Proving the ground-state spin of a seven-site cluster with 10 bonds as a site energy varies

The seven sites have one orbital each, and the 10 bonds are 1–2–3–4–5, 6–7, 1–4, 2–4, 2–5, 2–7 and 4–6. The Hamiltonian is H = −t Σ hᵢⱼ + U Σ nᵢ↑nᵢ↓, where hᵢⱼ = Σσ (c†ᵢσ cⱼσ + h.c.) hops along a bond. Here t = 1 and U = 4, so energies are in units of t.

Let H(λ) be this Hamiltonian with the energy of sites 6 and 7 lowered by λ. E(S) is the finite model's lowest energy with six electrons and total spin S. Which spin is lowest at each point of 1.5 ≤ λ ≤ 5?

Lower bounds are rounded down, intervals where the spin is proved are rounded inwards, and those that contain a crossing outwards. Percentages come from the printed intervals.

Values on a grid prove nothing in between, but each E is a minimum of functions linear in λ, and so is concave. It therefore lies above the chord through any two lower bounds, between their points, and below the straight line ⟨H(λ)⟩ of any one trial state, whose slope is that state's occupation of the shifted sites, with a minus sign. The lower bounds below come from verified Cholesky factorizations (the numbers of multiplets are 490 for S = 0 and 588 for S = 1; 1.7 s in all), and the lines from the lowest state at each point, rounded upwards.

λ | E(0) ≥ | line above E(0) | E(1) ≥ | line above E(1) | other spins ≥
1.5 | −8.1730 | −5.2106 − 1.9748λ | −8.6306 | −5.676 − 1.9696λ | −8.2476
2.6 | −10.7864 | −4.0331 − 2.5974λ | −10.8081 | −5.637 − 1.9888λ | −10.4681
2.7 | −11.0473 | −3.9721 − 2.6204λ | −11.0494 | −4.0241 − 2.6019λ | −10.6769
2.8 | −11.3105 | −3.9115 − 2.6424λ | −11.3109 | −3.9568 − 2.6264λ | −10.8870
3 | −11.8431 | −3.7934 − 2.6832λ | −11.8408 | −3.8263 − 2.6714λ | −11.3115
3.2 | −12.3835 | −3.6807 − 2.7195λ | −12.3791 | −3.7033 − 2.7111λ | −11.7425
3.5 | −13.2066 | −3.525 − 2.7661λ | −13.2002 | −3.5354 − 2.7613λ | −12.4025
3.8 | −14.0445 | −0.9262 − 3.4521λ | −14.0349 | −3.3884 − 2.8016λ | −13.0813
5 | −18.3477 | 0.1417 − 3.6978λ | −17.4623 | −2.9779 − 2.8968λ | −16.0220

The lines above E(0) from λ = 3.8 and 5 meet at λ ≈ 4.34636, at a height of −15.9303. The nearest rival chord, under E(1), is at −15.5954 there and clears both ends too, so S = 0 on that whole interval. Between λ = 2.7 and 2.8, the chord under E(0) minus the line −4.0241 − 2.6019λ above E(1) goes from 0.00193 to −0.00108, which gives S = 1 from 2.7 up to 2.764. Between λ = 3 and 2.8, the chord under E(1) minus the line −3.7934 − 2.6832λ above E(0) goes from 0.0022 to −0.00454, which gives S = 0 from 3 down to 2.935. The points were chosen one at a time, each near the middle of a long stretch that was still open. Using every interval's chords and the lines from its two ends, they decide this much:

point added | proved | share of the range left open
1.5 and 5 | S = 1 on (1.5, 1.98); S = 0 on (4.25, 5) | 65%
3 | S = 1 on (1.5, 2.45); S = 0 on (3, 3.01) and (4.01, 5) | 44%
3.5 | S = 1 on (1.5, 2.45); S = 0 on (3, 3.06), (3.37, 3.58) and (3.97, 5) | 36%
2.8 | S = 1 on (1.5, 2.53) and (2.799, 2.806); S = 0 on (2.935, 3.061), (3.37, 3.581) and (3.967, 5) | 31%
3.8 | S = 1 on (1.5, 2.53) and (2.799, 2.806); S = 0 on (2.935, 3.061) and (3.37, 5) | 20%
3.2 | S = 1 on (1.5, 2.53) and (2.799, 2.806); S = 0 on (2.935, 5) | 11%
2.6 | S = 1 on (1.5, 2.634) and (2.763, 2.806); S = 0 on (2.935, 5) | 7.4%
2.7 | S = 1 on (1.5, 2.806); S = 0 on (2.935, 5) | 3.7%

The triplet and the singlet cross somewhere in 2.806 ≤ λ ≤ 2.935. At λ = 2.8 their lines' slopes are −2.6264 and −2.6424, so raising λ favours the singlet.